Lower bounds from smaller clusters, for t d K⁻ K⁻

Four point charges move in continuous three-dimensional space, with H = Σ pᵢ²/2mᵢ + Σᵢ<ⱼ qᵢqⱼ/rᵢⱼ and ħ = 1. Particles 1 to 4 are t, d, K⁻, K⁻, with charges +1, +1, −1, −1 and masses 26.58, 17.75, 4.672, 4.672 in muon masses, so that energies are in muonic hartree. Only Coulomb forces act, and nothing decays. E is the bottom of the spectrum, at zero total momentum, with identical particles symmetric in space. Labels such as 13 name groups of particles. Bound E by splitting H.

Bounds are rounded outwards (lower ones down, upper ones up), with the hydrogen molecules' inverse masses rounded down. Gaps, and percentages of them, come from the printed numbers.

If H is split into pieces, E is at least the sum of their ground energies. An attraction −g/r with kinetic energy νk²/2, where the momentum k is conjugate to the separation, has the ground energy −g²/(2ν). An isolated pair has ν = 1/mᵢ + 1/mⱼ:
attracting pairs | g | ν | energy alone
13, 14 | 1 | 1/26.58 + 1/4.672 | −1.987
23, 24 | 1 | 1/17.75 + 1/4.672 | −1.849

Drop the repulsions (12, 34) and divide each particle's kinetic energy equally among its attractions. Rounded down, the pairs get ν₁₃ = ν₁₄ = 0.1258; ν₂₃ = ν₂₄ = 0.1351, so E ≥ −½[2 × 1/0.1258 + 2 × 1/0.1351] ≥ −15.352. Tuning the shares was found to gain under 1%.

At zero total momentum p₁ can be eliminated, and any combination Σcₙpₙ with cⱼ − cᵢ = 1 (and c₁ = 0) is conjugate to the separation of i and j. A semidefinite program picks
k₁₃ = 0.341p₂ + p₃ + 0.195p₄, ν₁₃ = 0.1736
k₁₄ = 0.341p₂ + 0.195p₃ + p₄, ν₁₄ = 0.1736
k₂₃ = −0.386p₂ + 0.614p₃ − 0.136p₄, ν₂₃ = 0.1797
k₂₄ = −0.386p₂ − 0.136p₃ + 0.614p₄, ν₂₄ = 0.1797
To three decimals, Σνk² is 0.094p₂² + 0.251p₃² + 0.251p₄² + 0.075p₂·p₃ + 0.075p₂·p₄ + 0.075p₃·p₄, and twice the kinetic energy is 0.094p₂² + 0.252p₃² + 0.252p₄² + 0.075p₂·p₃ + 0.075p₂·p₄ + 0.075p₃·p₄. Unrounded, the latter minus the former is positive semidefinite. So E ≥ −½[2 × 1/0.1736 + 2 × 1/0.1797] ≥ −11.326.

A triple can also keep part of a repulsion. Each takes a positive part of the kinetic form, which fixes its three ν (rounded here, with their shares of the isolated values; the rest of each is spent in triples that lack that pair). Its energy is at least inf (hφ)/φ for its Hamiltonian h and any φ > 0 (Barta). Here log φ is a polynomial of 255 terms in compactified distances, and Bernstein expansions verify the infimum. With optimized shares:
134: potential −0.45/r₁₃ − 0.45/r₁₄ + 0.5/r₃₄, with ν₁₃ = 0.08829 (35%), ν₁₄ = 0.08829 (35%), ν₃₄ = 0.03822 (8.9%). Its pair 13 alone would have −1.147, and the triple is above −1.1637.
234: potential −0.44/r₂₃ − 0.44/r₂₄ + 0.5/r₃₄, with ν₂₃ = 0.09438 (35%), ν₂₄ = 0.09438 (35%), ν₃₄ = 0.02140 (5.0%). Its pair 23 alone would have −1.026, and the triple is above −1.0372.
123 (and likewise 124): potential −0.55/r₁₃ − 0.56/r₂₃ + 0.5/r₁₂, with ν₁₃ = 0.1490 (59%), ν₂₃ = 0.1558 (58%), ν₁₂ = 0.0044 (4.7%). Its pair 13 alone would have −1.015, and the triple is above −1.2686.
So E ≥ −1.1637 − 1.0372 − 2 × 1.2686 ≥ −4.739.

Alternatively, keep all six forces. At each distance R of its nuclei, a hydrogen molecule's electrons lie above the clamped curve W(R), which includes 1/R and is bounded below separately. Let −ε(s) be the resulting lower bound on the nuclear motion sk²/2 + W, so that ε(0) = 1.1746. Let 3 and 4 play the molecule's electrons, with an inverse mass of at least a = 0.214, and keep only the relative motion of 1 and 2, whose inverse masses, rounded down, add up to ν = 0.09395. Scaling gives s = ν/a ≥ 0.43, and E ≥ −ε/a = −1.0259/0.214 ≥ −4.794. Better, give a share θ of the whole potential to this molecule, with a = 0.2128, and the rest to a second, of opposite charges, in which 1 and 2 play the electrons, with inverse mass b = 0.03762. What is left lets the nuclei vibrate with s = (0.09395 − 2b)/a ≥ 0.087 and (0.428 − 2a)/b ≥ 0.063. So E ≥ −1.0943θ²/a − 1.1050(1 − θ)²/b, whose maximum, near θ = 0.851, is at least −4.377.

From above, 200 correlated Gaussians give E ≤ −4.047, in ball arithmetic. Relative to that energy:
pieces | E ≥ | gap | seconds
pairs, equal shares | −15.352 | 279% | –
pairs, mixed momenta | −11.326 | 180% | 0.02
triples | −4.739 | 17% | 69
one hydrogen molecule | −4.794 | 18% | –
two hydrogen molecules | −4.377 | 8.2% | –
Thus −4.377 ≤ E ≤ −4.047, from the row for two hydrogen molecules. Triples close 90% of the gap that pairs leave.

The rest is uncertified. The triples' own trial energies add up to −4.703, so up to about 5.2% of their gap comes from bounding them, and the rest from the splitting. With the repulsions dropped, the best triples would give about −10.8. In the Gaussian state the repulsion is 1.98 (12) and 1.82 (34), or 52% of the pairs' gap of 7.279. Each triple's mean in that state exceeds its bound. The last column is the loss, relative to |E|, of the best splitting without that triple and its copies.
triple | mean | excess, over all copies | loss without it
134 | −0.9331 | 0.2306 | 17%
234 | −0.8067 | 0.2305 | 16%
123 (×2) | −1.1537 | 0.2298 | 78%

The relaxations' optimal ⟨1/r⟩, beside the Gaussian state's:
pairs | coupling | pairs' optimum | triples' optimum | Gaussians
12 | +1 | dropped | 1.9 | 1.98
13, 14 | −1 | 5.76 | 3.2 | 3.06
23, 24 | −1 | 5.56 | 3.0 | 2.89
34 | +1 | dropped | 1.2 | 1.82